Finite-size gap criteria for a 5-state chain with a matrix-product ground state

On an infinite chain with the states |0⟩, |1⟩, |2⟩, |3⟩, |4⟩, Ω has amplitudes ⋯A(s₁)A(s₂)⋯, where
A(0) = [[1,0,−1], [0,−1,0], [0,0,1]]
A(1) = [[1,0,1], [0,−1,0], [0,0,−1]]
A(2) = [[0,1,0], [1,0,1], [0,1,0]]
A(3) = [[0,1,0], [0,0,0], [0,−1,0]]
A(4) = [[0,1,0], [1,0,−1], [0,−1,0]]
In H = Σhᵢ, each h projects 2 adjacent sites on the kernel of their density matrix in Ω. Bound the bulk gap Δ.

All bounds are rounded outwards (lower ones down, upper ones up). The factor after “at least” comes from the printed bounds, and is rounded down.

The entries of A(s₁)A(s₂) give the 2-site states that occur in Ω:
(1,1): |00⟩ + |01⟩ + |10⟩ + |11⟩ + |22⟩ + |24⟩ + |32⟩ + |34⟩ + |42⟩ + |44⟩
(1,2): 2|03⟩ + 2|04⟩ + 2|12⟩ − |20⟩ − |21⟩ − |30⟩ − |31⟩ − |40⟩ − |41⟩
(1,3): −2|00⟩ + 2|01⟩ + |22⟩ − |24⟩ + |32⟩ − |34⟩ + |42⟩ − |44⟩
(2,1): −|02⟩ − |04⟩ − |12⟩ − |14⟩ + |20⟩ + |21⟩ + |40⟩ + |41⟩
(2,2): |00⟩ + |01⟩ + |10⟩ + |11⟩ + 2|22⟩ + 2|43⟩ + 2|44⟩
(2,3): −|02⟩ + |04⟩ − |12⟩ + |14⟩ − 2|40⟩ + 2|41⟩
(3,1): |22⟩ + |24⟩ − |32⟩ − |34⟩ − |42⟩ − |44⟩
(3,2): |02⟩ − |03⟩ − |04⟩ − |12⟩ + |13⟩ + |14⟩ − |20⟩ − |21⟩ + |30⟩ + |31⟩ + |40⟩ + |41⟩
(3,3): |00⟩ − |01⟩ − |10⟩ + |11⟩ + |22⟩ − |24⟩ − |32⟩ + |34⟩ − |42⟩ + |44⟩
They span 9 of 25 dimensions. Products of length 2 span all 3×3 matrices and 3 sites have exactly 9 zero-energy states. So on any longer stretch those differ only by their end indices, and Ω is the infinite chain's only one. The range of h is the orthogonal complement, spanned by these orthogonal vectors (squared norms in brackets):
φ₁ = |23⟩ (1)
φ₂ = |33⟩ (1)
φ₃ = |32⟩ − |42⟩ (2); φ₄ = |34⟩ + |43⟩ − |44⟩ (3); φ₅ = |00⟩ + |01⟩ − |10⟩ − |11⟩ (4); φ₆ = |01⟩ + 2|10⟩ − |11⟩ − |24⟩ − |32⟩ + |34⟩ − |42⟩ − |43⟩ (11); φ₇ = 3|00⟩ + |01⟩ + |10⟩ + 3|11⟩ − 2|22⟩ − 2|24⟩ − 2|34⟩ − 2|44⟩ (36); φ₈ = 33|00⟩ − 49|01⟩ + 23|10⟩ − 39|11⟩ + 44|22⟩ − 28|24⟩ + 27|32⟩ − 16|34⟩ + 27|42⟩ − 6|43⟩ − 22|44⟩ (10494)
φ₉ = |20⟩ − |21⟩ (2); φ₁₀ = |30⟩ − |31⟩ (2); φ₁₁ = |02⟩ + |03⟩ − |12⟩ − |13⟩ (4); φ₁₂ = |04⟩ − |14⟩ + |30⟩ + |31⟩ (4); φ₁₃ = |02⟩ − |04⟩ + |12⟩ − |14⟩ − |40⟩ + |41⟩ (6); φ₁₄ = |02⟩ − |03⟩ + |04⟩ − |12⟩ + |13⟩ − |14⟩ − |30⟩ − |31⟩ (8); φ₁₅ = |02⟩ + |04⟩ + |12⟩ + |14⟩ + |20⟩ + |21⟩ + |40⟩ + |41⟩ (8); φ₁₆ = |02⟩ + 3|03⟩ − |04⟩ − |12⟩ + 5|13⟩ + |14⟩ + 2|20⟩ + 2|21⟩ + |30⟩ + |31⟩ − 2|40⟩ − 2|41⟩ (56)

H² is H plus anticommutators, and only those of overlapping terms can be negative. Projectors obey {h₁,h₂} ≥ −c(h₁ + h₂), where c² is the largest eigenvalue x < 1 of h₁h₂. Its distinct blocks with such an x above 0:
On the 62 states connected to |000⟩ h₁ and h₂ have ranks 40 and 40; x = 0.740
On the 61 states connected to |002⟩ h₁ and h₂ have ranks 38 and 38; x = 0.839
So c ≤ 0.916: H² ≥ (1 − 2c)H has coefficient −0.832 and fails.

Finite-size criteria. Let εₘ be the least nonzero level of m consecutive terms. Here ε₃ ≥ 0.0682, so for weights wⱼ the translates of (Σwⱼhⱼ)² sum to at least ε₃(Σwⱼ)²H/3, by Cauchy–Schwarz. That sum counts the products of terms n apart with weight qₙ = Σwⱼwⱼ₊ₙ. Compared with q₁H², it lacks only products of commuting terms, which are ≥ 0, and h² = h bounds its excess.
Knabe's flat weights: w = (1, 1, 1), q = (3, 2, 1), so 2H² + H ≥ (3²/3)·0.0682H, which is empty unless ε₃ > 1/3.
Gosset and Mozgunov's j(m + 1 − j): w = (3, 4, 3), q = (34, 24, 9), so 24H² + 10H ≥ (10²/3)·0.0682H, which is empty unless ε₃ > 3/10.

The transfer map E(X) = ΣA(s)XA(s)ᵀ is [[2,0,3,0,2], [0,0,−1,0,−2], [2,0,2,0,2], [0,0,−1,0,−2], [0,0,3,0,2]] on X₁₁,X₁₃,X₂₂,X₃₁,X₃₃, [[−2,2], [2,−2]] on X₁₂,X₂₁ and [[0,2], [2,0]] on X₂₃,X₃₂. From (x + 4)(x + 2)x³(x − 2)(x³ − 6x² + 4) = 0 its top eigenvalue is λ = 5.884, with left eigenvector L = diag(1, 1.942, 1.515) and right R = [[1,0,−0.3696], [0,0.8547,0], [−0.3696,0,0.6601]]. The next in modulus is −4, so the correlation length is 2.59.

Upper bound. Superpose, with phases zˣ = e^(ikx), the states in which site x has B in place of A, where B(0) = e₁₂ + e₂₁ − e₂₃, B(1) = e₁₂ + e₂₁, B(2) = 3e₂₂, B(3) = 0, B(4) = 2e₂₂ in matrix units eᵢⱼ. A term of H feels only the copies with B under it, and each φ with N ≠ 0 contributes (from unrounded λ, L and R, here and below):
φ | N = ⟨φ|BA + zAB⟩ | tr(N†LNR)/‖φ‖²
φ₃ | −2e₂₁ − 2e₂₃ | 3.5772
φ₄ | −2e₂₁ + 2e₂₃ | 6.2135
φ₆ | (−2−4z)e₁₂ + (−3−2z)e₂₁ + 2ze₂₃ + 2ze₃₂ | 5.3086 + 4.1452 cos k
φ₇ | (−8−10z)e₁₂ + (−8−8z)e₂₁ + (2+4z)e₂₃ − 2ze₃₂ | 13.570 + 13.189 cos k
φ₈ | (32+130z)e₁₂ + (26+32z)e₂₁ + (88+56z)e₂₃ − 10ze₃₂ | 2.5580 + 1.6053 cos k
φ₉ | −ze₁₃ − ze₃₃ | 0.83006
φ₁₀ | −ze₁₃ + ze₃₃ | 0.83006
φ₁₂ | 2ze₁₁ − ze₁₃ + e₂₂ − 2ze₃₁ + ze₃₃ | 4.2745
φ₁₃ | (4+z)e₁₃ + (−2−2z)e₂₂ − ze₃₃ | 4.2505 + 3.0937 cos k
φ₁₄ | −2ze₁₁ + ze₁₃ − e₂₂ + 2ze₃₁ − ze₃₃ | 2.1372
φ₁₅ | (4+4z)e₁₁ − 2ze₁₃ + (−6−6z)e₂₂ | 20.010 + 19.680 cos k
φ₁₆ | 2ze₁₁ − ze₁₃ + 5e₂₂ + 6ze₃₁ − 3ze₃₃ | 2.3452
The sum 65.905 + 41.713 cos k, over λ²tr(LR) = 126.74, is the energy per site: 0.1909 at k = π. Copies 0,1,2,3 sites apart overlap by 1.39, −0.379, 0.378, −0.256, and the Fourier sum of all overlaps is the squared norm per site, 4.501. So Δ ≤ 0.0425. The single mode Σₓe^(ikx)(Oₓ − ⟨O⟩)Ω with O = |4⟩⟨0| and k = π gives 0.401. Optimizing B on 1, 2, 3 sites (36, 180, 900 parameters, 5 s) gives Δ ≤ 0.0305, 0.0267, 0.0265 at k = π.

The lower bounds from each length follow, but no length makes a finite-size criterion positive. A semidefinite program also looks for a γ for which H² − γH splits into positive m-term pieces and positive distant products, so Δ ≥ γ.
m | largest matrix | εₘ ≥ | unknowns in the program | γ | seconds
2 | 62 | 0.0842 | 59 | fails (≈ −0.39) | 0.07
3 | 312 | 0.0682 | – | not run | 0.07

So Δ ≤ 0.0265, and none of these lower bounds is positive. The level ε₃ exceeds Δ by a factor of at least 2.5.